Certifying the spin gap of an acyclic C₁₂H₁₄ non-Kekulé diradical in the Pariser–Parr–Pople model

The molecule is C₁₂H₁₄, with the SMILES [CH2]C=C(C=C)C(=C)C=CC([CH2])=C. Its 12 carbons, numbered in that order, have one π orbital each, and the 11 bonds are 1–2–3–4–5, 6–7, 8–9–10–11, 3–6, 6–8 and 10–12. The Hamiltonian is H = −t Σ hᵢⱼ + U Σ nᵢ↑nᵢ↓ + Σ Vᵢⱼ(nᵢ − 1)(nⱼ − 1), where hᵢⱼ = Σσ (c†ᵢσ cⱼσ + h.c.) hops along a bond. Here t = 2.4 eV and U = 8 eV. The geometry is idealized as flat, with bonds of 1.4 Å and 120° angles; 1–2–3–6, 6–3–4–5, 2–3–6–7, 3–6–8–9, 6–8–9–10 and 8–9–10–12 are trans. The last sum has each pair of atoms once. At r Å apart, Vᵢⱼ is the screened form U/(2√(1 + 0.6117r²)) rounded to 0.01 eV, which at the shortest distances gives 2.70 eV at 1.40 Å, 1.87 eV at 2.42 Å and 1.66 eV at 2.80 Å.

For 12 π electrons in this finite lattice model, E(S) is the lowest energy with total spin S. Which spin lies lowest, and by how much?

Bounds are rounded outwards (lower ones down, upper ones up). Gaps and ratios come from the rounded numbers.

The Hückel levels are ±5.199, ±4.379, ±3.102, ±2.400, ±1.329 and 0 (twice) eV, so 12 free electrons leave an open shell, with two in the two orbitals at 0 eV. That level is spanned by |1⟩ − |3⟩ + |5⟩ + |7⟩ and |11⟩ − |12⟩, which share no atom. Atoms 1, 3, 5, 7, 8 and 10 form one sublattice, against six in the other, so Ovchinnikov's rule suggests S = 0. The table has the first four of the seven possible spins.

S | multiplets | free electrons | E(S) ≤ (Lanczos vector)
0 | 226,512 | −32.82 | −20.6113
1 | 382,239 | −32.82 | −20.5656
2 | 196,625 | −30.16 | −19.0397
3 | 44,044 | −25.36 | −15.9828

The trial states suggest Δ = E(1) − E(0) ≈ 0.0457 eV, but a positive lower bound on Δ needs a lower bound on E(1) above −20.6113 eV. We minimize ⟨H⟩ over moments for which ⟨A†B⟩ is a positive semidefinite matrix, and verify the dual solution in interval arithmetic. The sector enters as ⟨A†Z⟩ = 0 for Z = Σnᵢ − 12 and the total Sᶻ − S and S⁺, which annihilate a multiplet's top state. Moments are averaged over particle–hole conjugation. Rung 0 draws A and B from 1, cᵢσ, nᵢ, nᵢ↑nᵢ↓, cᵢ↑cᵢ↓ and the spins Sᵢ, and each later rung adds a family, all together with adjoints, spin-rotated images and i ↔ j.

rung | added | moments | seconds | E(0) ≥ | E(1) ≥ | Δ ≥ | Δ ≤
0 | – | 312 and 552 | 0.5 | −32.8186 | −32.8186 | −12.2073 | 12.2530
1 | nᵢ↓cᵢ↑ on the 12 atoms | 408 and 750 | 1.0 | −23.3237 | −22.8023 | −2.1910 | 2.7581
2 | c†ᵢσ cⱼσ′ and cᵢσ cⱼσ′ on the 11 bonds | 809 and 1730 | 7.4 | −22.0658 | −21.6673 | −1.0560 | 1.5002
3 | Sᶻᵢcⱼ↑ + S⁻ᵢcⱼ↓ on the 11 bonds | 1113 and 2338 | 14 | −21.2694 | −21.0829 | −0.4716 | 0.7038
4 | nᵢcⱼ↑ on the 11 bonds | 1585 and 3295 | 33 | −21.1917 | −20.9964 | −0.3851 | 0.6261

No rung proves Δ > 0: the last leaves 0.4308 eV between the bounds on E(1), which is 9.4 times the expected gap. The differences of each rung's two lower bounds, 0.5214, 0.3985, 0.1865 and 0.1953 eV from rung 1 on, are only estimates. At rung 2, a rotation-invariant mixture with only ⟨S²⟩ ≥ 2 has 809 moments and gives E(1) ≥ −22.0826 eV, a loss of 0.4153 eV. Keeping Sᶻ = 1 but dropping the condition on S⁺ gives −21.7029 eV, a loss of 0.0356 eV.

Some uncertified moments at rung 4, beside the trial states', are:

moment | S = 0, optimum | S = 0, trial | S = 1, optimum | S = 1, trial
⟨Sᶻ₁⟩ | 0.000 | 0.000 | 0.140 | 0.173
⟨Sᶻ₂⟩ | 0.000 | 0.000 | −0.043 | −0.066
⟨Sᶻ₃⟩ | 0.000 | 0.000 | 0.137 | 0.180
⟨Sᶻ₄⟩ | 0.000 | 0.000 | −0.043 | −0.066
⟨Sᶻ₅⟩ | 0.000 | 0.000 | 0.140 | 0.174
⟨Sᶻ₆⟩ | 0.000 | 0.000 | −0.028 | −0.047
⟨Sᶻ₇⟩ | 0.000 | 0.000 | 0.175 | 0.154
⟨Sᶻ₈⟩ | 0.000 | 0.000 | 0.007 | −0.012
⟨h₁₂⟩ | 1.453 | 1.495 | 1.467 | 1.489
⟨h₂₃⟩ | 0.965 | 0.918 | 0.953 | 0.924
⟨h₃₄⟩ | 0.966 | 0.920 | 0.954 | 0.927
⟨h₃₆⟩ | 0.899 | 0.856 | 0.886 | 0.840
⟨h₄₅⟩ | 1.453 | 1.493 | 1.467 | 1.487
⟨h₆₇⟩ | 1.282 | 1.348 | 1.269 | 1.379
⟨h₆₈⟩ | 0.863 | 0.791 | 0.875 | 0.761
⟨h₈₉⟩ | 1.436 | 1.489 | 1.411 | 1.511
electrons per orbital at −2.400 | 1.865 | 1.868 | 1.867 | 1.867
electrons per orbital at −1.329 | 1.791 | 1.773 | 1.730 | 1.791
electrons per orbital at 0.000 | 1.000 | 1.000 | 1.000 | 1.000
electrons per orbital at 1.329 | 0.209 | 0.227 | 0.270 | 0.209

For the plain Hubbard model on the same graph, in units of t, the first rungs give these lower bounds on Δ.

model | E(0) ≤ | E(1) ≤ | difference | rung 1 | rung 2 | rung 3
Hubbard, U = 1t | −11.120 | −11.113 | 0.007 | −0.155 | −0.149 | −0.056
Hubbard, U = 2t | −9.065 | −9.048 | 0.017 | −0.447 | −0.385 | −0.145
Hubbard, U = 4t | −6.235 | −6.212 | 0.023 | −0.839 | −0.676 | −0.263